A correlation in the Ising ferromagnet on the hyperoctagon lattice

The infinite hyperoctagon lattice has sites A, B, C and D in each cell (x,y,z). The bonds are A–B, A–C(1,0,0), A–D(0,0,−1), B–C, B–D, C–D(0,1,0) and their translates, where a bare letter means cell 0. Each site has a spin + or −, and δᵢⱼ is 1 for equal spins and 0 otherwise. The Boltzmann weight has a factor (3/2)^δᵢⱼ for each bond. Up to a shift of the energy's zero, that is H = −ΣJσᵢσⱼ with βJ = 0.203. Bound ⟨δᵢⱼ⟩ on sites B and D, averaged over the lattice's symmetries, in any periodic Gibbs state.

Bounds are rounded outwards (lower ones down, upper ones up), and the gaps between them come from the printed numbers.

Averaging over lattice symmetries and reversing all spins keeps a state Gibbs. In a Gibbs state any finite set of free sites has Boltzmann probabilities given its boundary (the Dobrushin–Lanford–Ruelle equations), but the boundary's distribution is unknown. So any quantity's average lies between its least and greatest conditional mean, and terms that average to zero by symmetry may be added to it first. The tables give these conditional means, with one boundary state for each distinct row of means, and in each ⟨X⟩ is the wanted average.

Let site 0 = A be free, with the boundary 1 = B, 2 = C(1,0,0), 3 = D(0,0,−1). Take X = (δ₀₁ + δ₀₂ + δ₀₃)/3.
boundary | odds +:− | X
+++ | 27:8 | 27/35
++− | 3:2 | 8/15
X is least at ++−, so ⟨X⟩ ≥ 8/15. X is greatest at +++, so ⟨X⟩ ≤ 27/35.

Let sites 0 = A and 1 = B be free, with the boundary 2 = C(1,0,0), 3 = D(0,0,−1), 4 = C, 5 = D. Take X = δ₀₁ and Y = (δ₀₂ + δ₀₃ + δ₁₄ + δ₁₅)/4. By symmetry ⟨X⟩ = ⟨Y⟩.
boundary | odds ++:+−:−+:−− | X | Y | X − (5/16)(X − Y) | X + (4/9)(X − Y)
++++ | 81:24:24:16 | 97/145 | 21/29 | 0.686 | 29/45
+++− | 27:18:8:12 | 3/5 | 31/52 | 0.599 | 0.602
++−− | 54:81:16:54 | 108/205 | 27/41 | 1863/3280 | 0.468
+−+− | 3:2:2:3 | 3/5 | 1/2 | 0.569 | 29/45
X − (5/16)(X − Y) is least at ++−−, so ⟨X⟩ ≥ 1863/3280. X + (4/9)(X − Y) is greatest at ++++ and +−+−, so ⟨X⟩ ≤ 29/45.

Let sites 0 = A, 1 = B and 2 = C be free, with the boundary 3 = C(1,0,0), 4 = D(0,0,−1), 5 = D, 6 = A(−1,0,0), 7 = D(0,1,0). Take X = (δ₀₁ + δ₁₂)/2, Y = δ₁₅ and V = (δ₀₃ + δ₀₄ + δ₁₅ + δ₂₆ + δ₂₇)/5. By symmetry ⟨X⟩ = ⟨Y⟩ and ⟨X⟩ = ⟨V⟩.
boundary | X | Y | V | X + (4/9)(X − Y) − (1/8)(X − V) | X + (X − Y) + (1/5)(X − V)
+++++ | 237/365 | 49/73 | 1289/1825 | 0.647 | 77/125
++++− | 34/55 | 7/11 | 168/275 | 0.609 | 0.601
+++−− | 41/70 | 3/5 | 117/175 | 2123/3600 | 0.555
++−++ | 297/515 | 54/103 | 0.650 | 0.609 | 0.614
++−+− | 93/160 | 9/16 | 233/400 | 0.590 | 0.600
+−++− | 3/5 | 3/5 | 13/25 | 0.590 | 77/125
X + (4/9)(X − Y) − (1/8)(X − V) is least at +++−−, so ⟨X⟩ ≥ 2123/3600. X + (X − Y) + (1/5)(X − V) is greatest at +++++ and +−++−, so ⟨X⟩ ≤ 77/125.

Using every such identity gives a linear program for the boundary states' probabilities. Each row below adds one set of free sites, which replaces any that it contains. Gaps are relative to |⟨δᵢⱼ⟩ − 1/2|, the distance from random states, which is 0.100 at the last row's midpoint.
region added | unknowns | ⟨δᵢⱼ⟩ ≥ | ⟨δᵢⱼ⟩ ≤ | gap | time
each single site | 2 | 0.533 | 0.772 | 239% | <0.01 s
A, B | 5 | 0.568 | 0.645 | 77% | <0.01 s
A, B, C | 10 | 0.589 | 0.616 | 27% | 0.01 s
A, B, C, D | 10 | 0.592 | 0.616 | 24% | <0.01 s
A, B, A(1,0,0), B(1,0,0), C(1,0,0) | 46 | 0.592 | 0.609 | 17% | 0.06 s
C(0,−1,0), A, B, C, D, A(0,0,1) | 80 | 0.5976 | 0.6035 | 5.9% | 0.1 s
A, B, C, D, C(1,0,0), D(0,1,0), A(0,0,1) | 168 | 0.5982 | 0.6023 | 4.1% | 0.8 s
A, B, D, A(1,0,0), B(1,0,0), C(1,0,0), A(0,0,1), B(0,0,1) | 404 | 0.5984 | 0.6017 | 3.3% | 5 s
C(0,−1,−1), D(0,0,−1), A, B, C, D(0,1,0), A(0,1,1), B(0,1,1), C(0,1,1) | 932 | 0.5994 | 0.6006 | 1.2% | 29 s

In row 6, the range is [0.5887, 0.6112] from one region and its own symmetries alone, the same with identities between single sites and [0.5975, 0.6038] with those between pairs. The largest shifts, in total variation, that each neighbour alone can cause in a site's distribution sum to as much as 3×1/5 = 0.600, so Dobrushin's criterion proves the Gibbs state unique. With the weight (3/2)^(δᵢⱼ) changed to w^(δᵢⱼ), row 6 gives [0.5332, 0.5334] at w = 8/7, [0.5552, 0.5559] at w = 5/4, [0.6526, 0.6948] at w = 2 and [0.7030, 0.8605] at w = 3.